Consistent marginals for a spin-1 Heisenberg strip with three sites, one square and one pendant spin per cell

Each cell n ∈ ℤ has spins aₙ, bₙ and cₙ of length 1 (ħ = 1), and

H = Σₙ [aₙ·bₙ + 1.5 (aₙ·cₙ + cₙ·aₙ₊₂) + cₙ·cₙ₊₁].

Bound the ground-state energy per cell, e, by requiring a cluster's density matrix to look translation invariant.

Gaps and percentages come from the printed, rounded numbers.

On the consecutive sites c₁, a₂, b₂, c₂, a₃ (written c₁…a₃), sharing each term equally among its copies gives

K = a₂·b₂ + (3/2) (a₂·c₂ + c₁·a₃) + c₁·c₂,

whose translates add up to H. The lowest sectors of K begin at −6.631 for total spin 0 (6 multiplets), −7.3853 for 1 (15) and −5.617 for 2 (15). So e ≥ −7.3853 (bounds are verified and rounded outwards). Averaged over translations, the true state has the same reduced density matrix (marginal) on c₁a₂ and c₂a₃, and minimizing ⟨K⟩ under that condition raises the bound to −7.3037. To see what matters, each row below requires one more operator to have the same mean on all its copies in the cluster. Each was picked for its gain and simplicity, from up to 13 tried at that step.

operator | copies' means in the previous optimal density matrix | e ≥ | part of the full gain so far
cₙ·aₙ₊₁ | 0.67, 0.81 | −7.3053 | 98%

The multipliers of these conditions add terms that cancel between translates. Rounded, they give the certificate

K′ = a₂·b₂ + 1.5 a₂·c₂ + 1.5 c₁·a₃ + c₁·c₂ − 0.9 c₁·a₂ + 0.9 c₂·a₃.

The lowest sectors of K′ begin at −7.265 for total spin 0, −7.3063 for 1 and −5.721 for 2. So e ≥ −7.3063. The last row's −7.3053 uses the multipliers before rounding, and the full −7.3037 uses all the conditions, in separate certificates.

Matrix-product states of bond dimension χ give e ≤ −5.571 (χ = 2), −5.982 (χ = 4), −6.047 (χ = 8), −6.072 (χ = 16) and −6.079 (χ = 32). The best product state found has −5.000, so the correlation energy is about 1.079. The table's three lower bounds impose no condition, equal means for the terms of H, and equal marginals. The gap from the third to −6.079 is given relative to the correlation energy.

best cluster tried of each length | states | no condition | terms of H | marginals | gap | time
c₁…a₃ | 243 | −7.3853 | −7.3853 | −7.3037 | 114% | 0.2 s
c₁…b₃ | 729 | −7.298 | −7.298 | −7.298 | 113% | 0.1 s
c₁…c₃ | 2187 | −6.828 | −6.600 | −6.561 | 45% | 0.5 s
c₁…a₄ | 6561 | −6.508 | −6.415 | −6.343 | 24% | 7 s

Hence −6.343 ≤ e ≤ −6.079. The lower bound comes from the marginals on c₁…a₄, by a separate certificate that is not printed. On c₁…a₄, operators outside H close 21% of the gap left at −6.415.

uncertified mean | optimum on 5 spins | on 8 | trial state
aₙ·bₙ | −1.318 | −1.404 | −1.375
aₙ·cₙ | −1.596 | −1.269 | −1.210
cₙ·aₙ₊₂ | −1.648 | −1.275 | −1.210
cₙ·cₙ₊₁ | −1.119 | −1.121 | −1.074
cₙ·aₙ₊₁ | 0.771 | 0.852 | 0.864

The optimum has entropy 1.71 bits on c₁…a₃ but 2.77 on c₁a₂, a drop that no translation-invariant state can have. On c₁…a₄ the drop is 0.72 bits.

With coefficient g on O = aₙ·bₙ + cₙ·cₙ₊₁, equal marginals within c₁…a₄ and freshly optimized trial states with χ ≤ 16 give:

g | e ≥ | e ≤ | product state | gap | ⟨O⟩ at the optimum | in the trial state
0.25 | −4.702 | −4.471 | −3.500 | 24% | −1.533 | −1.656
0.5 | −5.173 | −4.938 | −4.000 | 25% | −2.102 | −2.043
1 | −6.343 | −6.072 | −5.000 | 25% | −2.525 | −2.446
1.5 | −7.668 | −7.356 | −6.000 | 23% | −2.759 | −2.670
2 | −9.089 | −8.730 | −7.000 | 21% | −2.914 | −2.818